Three to six bosons of nucleon mass with a two-Yukawa force: energy bounds

N bosons of nucleon mass move in the three-dimensional continuum at zero total momentum, with H = Σpᵢ²/2m + Σv(rᵢⱼ) and
v(r) = 2000 exp(−4r)/r − 507 exp(−1.6r)/r.
Energies are in MeV and lengths in fm, with ħ²/m = 41.47. N = 3 and 4 model the triton and ⁴He, whose spin and isospin allow a symmetric function of space; N = 5 and 6 are not nuclei. Bound the ground-state energy E for N = 3 to 6, and decide which clusters are stable.

Bounds and ranges are rounded outwards (lower ends down, upper ends up), with pair levels rounded down, and ⟨h⟩ and its terms up. Percentages come from the printed numbers, and those after ≤ are rounded up.

Pair bounds. E is at least the number of pairs times the lowest level of h = −a∇² + v. Dropping each pair's overall motion gives a = 41.47/(N − 1); the Hall–Post identity Σ(pᵢ − pⱼ)² = NΣpᵢ² − (Σpᵢ)² drops nothing and gives a = 82.94/N. From above, exp(−Σrᵢⱼ²/2Ns) gives each pair ⟨h⟩ = 3a/4s + ⟨v⟩. Percentages are gaps to the best upper bound, relative to its size.

N = 3. With a = 20.735, E ≥ 3 × (−8.56) = −25.68 (195%); with a ≈ 27.65, E ≥ 3 × (−4.26) = −12.78 (47%, 0.03 s). No s was found that makes ⟨h⟩ negative.

N = 4. With a ≈ 13.82, E ≥ 6 × (−15.66) = −93.96 (180%); with a = 20.735, E ≥ 6 × (−8.56) = −51.36 (53%, 0.02 s). No s was found that makes ⟨h⟩ negative.

N = 5. With a ≈ 10.37, E ≥ 10 × (−20.94) = −209.40 (172%); with a = 16.588, E ≥ 10 × (−12.38) = −123.80 (61%, 0.03 s). At s = 3.78, E ≤ 10 × (3.292 − 3.978) = −6.860; a function of Σrᵢⱼ² reaches −7.617.

N = 6. With a = 8.294, E ≥ 15 × (−25.00) = −375.00 (172%); with a ≈ 13.82, E ≥ 15 × (−15.66) = −234.90 (70%, 0.03 s). At s = 3.27, E ≤ 15 × (3.171 − 4.449) = −19.170; a function of Σrᵢⱼ² reaches −19.772.

Upper bounds from sums of K Gaussians exp(−Σcᵢⱼrᵢⱼ²), symmetrized as needed:
system | K | E ≤ | gap to the best lower bound | time
N = 3 | 4 | −7.888 | 56% | 0.2 s
N = 3 | 12 | −8.698 | 47% | 0.9 s
N = 3 | 32 | −8.704 | 47% | 4.2 s
N = 4 | 4 | −29.97 | 64% | 0.4 s
N = 4 | 10 | −33.37 | 54% | 3.5 s
N = 4 | 24 | −33.57 | 53% | 19 s
N = 5 | 1 | −6.87 | 152% | 0.07 s
N = 5 | 2 | −65.01 | 76% | 1.4 s
N = 5 | 6 | −76.04 | 62% | 8.8 s
N = 5 | 14 | −76.92 | 61% | 64 s
N = 6 | 1 | −19.1 | 156% | 0.6 s
N = 6 | 2 | −113.3 | 88% | 16 s
N = 6 | 4 | −129.6 | 76% | 68 s
N = 6 | 7 | −137.9 | 70% | 215 s
Bases with ⟨H⟩ ≥ 0 are left out. Temple's inequality is not used, as it needs ⟨H²⟩, which for this potential and these states was not available in closed form.

Uncertified moments, in h's lowest level / in the last trial state:
N | ⟨T⟩ | rms r | R: probability of r < R
3 | 39.69 / 35.01 | 2.733 / 2.795 | 1: 0.088 / 0.072; 2: 0.486 / 0.425; 5: 0.949 / 0.952
4 | 98.21 / 80.82 | 2.033 / 2.200 | 0.92: 0.101 / 0.077; 1.6: 0.477 / 0.372; 3.5: 0.948 / 0.934
5 | 176.9 / 136.4 | 1.747 / 1.994 | 0.86: 0.098 / 0.072; 1.5: 0.520 / 0.373; 2.9: 0.948 / 0.904
6 | 273.5 / 198.1 | 1.588 / 1.894 | 0.83: 0.099 / 0.070; 1.4: 0.524 / 0.343; 2.6: 0.951 / 0.876
Dividing ⟨h⟩'s excess by h's even-parity gap bounds the chance that a pair is outside that level: (−2.901 + 4.26)/4.26 ≤ 32% for N = 3, (−5.595 + 8.56)/8.56 ≤ 35% for N = 4, (−7.692 + 12.38)/12.38 ≤ 38% for N = 5 and (−9.193 + 15.66)/15.66 ≤ 42% for N = 6.

Results. Two particles have energy in [−0.39762, −0.39761] MeV. For N = 3, −12.78 ≤ E ≤ −8.704: it is 8.3 to 12.4 MeV below its lowest break-up threshold. For N = 4, −51.36 ≤ E ≤ −33.57: it is 20 to 43 MeV below its lowest break-up threshold. For N = 5, −123.80 ≤ E ≤ −76.92: it is 25 to 91 MeV below its lowest break-up threshold. For N = 6, −234.90 ≤ E ≤ −137.9: it is 14 to 158 MeV below its lowest break-up threshold.